Quantum Max Cut on a graph with 12 vertices and 14 edges

On 12 qubits, hᵢⱼ = (1 − SWAPᵢⱼ)/2 projects on a singlet. Bound the top eigenvalue λ of Σ hᵢⱼ over the 14 edges 1–2, 2–3, 2–6, 2–7, 2–10, 2–11, 3–4, 4–5, 5–6, 5–9, 7–8, 8–9, 10–11, 11–12.

Bounds are rounded outwards (lower ones down, upper ones up). Percentages come from the printed bounds, and the share of λ that the matching achieves is rounded down.

Any state's score bounds λ from below. A maximum cut, {1,3,4,6,7,9,10,12} | {2,5,8,11}, misses 2–11, 3–4, and scores 12/2 as a product state. Singlets on the matching 2–10, 3–4, 5–9, 7–8, 11–12 leave 1/4 on the other edges, and score 5 + 9/4 = 7.25.

From above, a star of d edges has Σh ≤ (d+1)/2, so the positive parts of 2⟨h⟩ − 1 form a fractional matching. Its dual, yᵢ + yⱼ ≥ 1 with y = 1 on {2,3,5,8,11} (0 elsewhere), gives λ ≤ (14 + 5)/2 = 9.5.

Squares of Hermitian operators are nonnegative, and expand by h² = h and {hᵢⱼ, hᵢₖ} = (hᵢⱼ + hᵢₖ − hⱼₖ)/2.
  (8 − 3(h₁,₂ + h₂,₆ + h₂,₇) − 2(h₂,₃ + h₂,₁₀) − h₂,₁₁)² ≤ 64 − 22.5(h₁,₂ + h₂,₆ + h₂,₇) − 16(h₂,₃ + h₂,₁₀) − 8.5h₂,₁₁ − h₁₀,₁₁ (non-edges dropped), weight 14
  (4 − 2h₂,₃ − 3h₃,₄)² = 16 − 9h₂,₃ − 12h₃,₄ − 3h₂,₄, weight 10
  (6 − 5h₃,₄ − 3h₄,₅)² = 36 − 27.5h₃,₄ − 19.5h₄,₅ − 7.5h₃,₅, weight 7
  (7 − 2h₄,₅ − 4(h₅,₆ + h₅,₉))² = 49 − 16h₄,₅ − 28(h₅,₆ + h₅,₉) − 4(h₄,₆ + h₄,₉) − 8h₆,₉, weight 11
  (3 − 2(h₇,₈ + h₈,₉))² = 9 − 6(h₇,₈ + h₈,₉) − 2h₇,₉, weight 52
  (4 − h₂,₁₁ − 2h₁₀,₁₁ − 3h₁₁,₁₂)² = 16 − 4.5h₂,₁₁ − 8h₁₀,₁₁ − 10.5h₁₁,₁₂ − h₂,₁₀ − 1.5h₂,₁₂ − 3h₁₀,₁₂, weight 30
  (3 − 2(h₂,₁₀ + h₂,₁₁ + h₁₀,₁₁))² = 9 − 6(h₂,₁₀ + h₂,₁₁ + h₁₀,₁₁), weight 10
The weighted sum is ≥ 0, with constant 14×64 + 10×16 + 7×36 + 11×49 + 52×9 + 30×16 + 10×9 = 2885. Dropping non-edges, each coefficient of −h should reach 314:
  1–2: 14×22.5 = 315
  2–3: 14×16 + 10×9 = 314
  2–6: 14×22.5 = 315
  2–7: 14×22.5 = 315
  2–10: 14×16 + 30×1 + 10×6 = 314
  2–11: 14×8.5 + 30×4.5 + 10×6 = 314
  3–4: 10×12 + 7×27.5 = 312.5, short by 1.5
  4–5: 7×19.5 + 11×16 = 312.5, short by 1.5
  5–6: 11×28 = 308, short by 6
  5–9: 11×28 = 308, short by 6
  7–8: 52×6 = 312, short by 2
  8–9: 52×6 = 312, short by 2
  10–11: 14×1 + 30×8 + 10×6 = 314
  11–12: 30×10.5 = 315
Since h ≤ 1, λ ≤ (2885 + 19)/314 < 9.2485.

Diagonalization certifies 8.5303 ≤ λ ≤ 8.5304. Measured from the lower end, the stars are 11% off and these squares 8.4%. At level k of a hierarchy, a semidefinite program finds the best sum of squares of degree-k polynomials in Paulis or swaps:
  Pauli level 1 (66 moments): λ ≤ 12.0509, 41% off
  swap level 1 (1551 moments, 1 s): λ ≤ 8.6595, 1.5% off
  Pauli level 2 (1551 moments, 2 s): λ ≤ 8.5728, 0.50% off

Uncertified ⟨h⟩ at swap level 1 (in brackets, the top eigenstate): 0.66 (0.70) on 1–2, 0.44 (0.36) on 2–3, 0.56 (0.54) on 2–6, 0.57 (0.56) on 2–7, 0.51 (0.49) on 2–10, 0.31 (0.28) on 2–11, 0.90 (0.95) on 3–4, 0.45 (0.38) on 4–5, 0.72 (0.73) on 5–6, 0.69 (0.68) on 5–9, 0.76 (0.76) on 7–8, 0.68 (0.67) on 8–9, 0.54 (0.54) on 10–11, 0.88 (0.89) on 11–12.

By the printed squares alone, the matching achieves 7.25/9.2485 ≥ 78.3% of λ.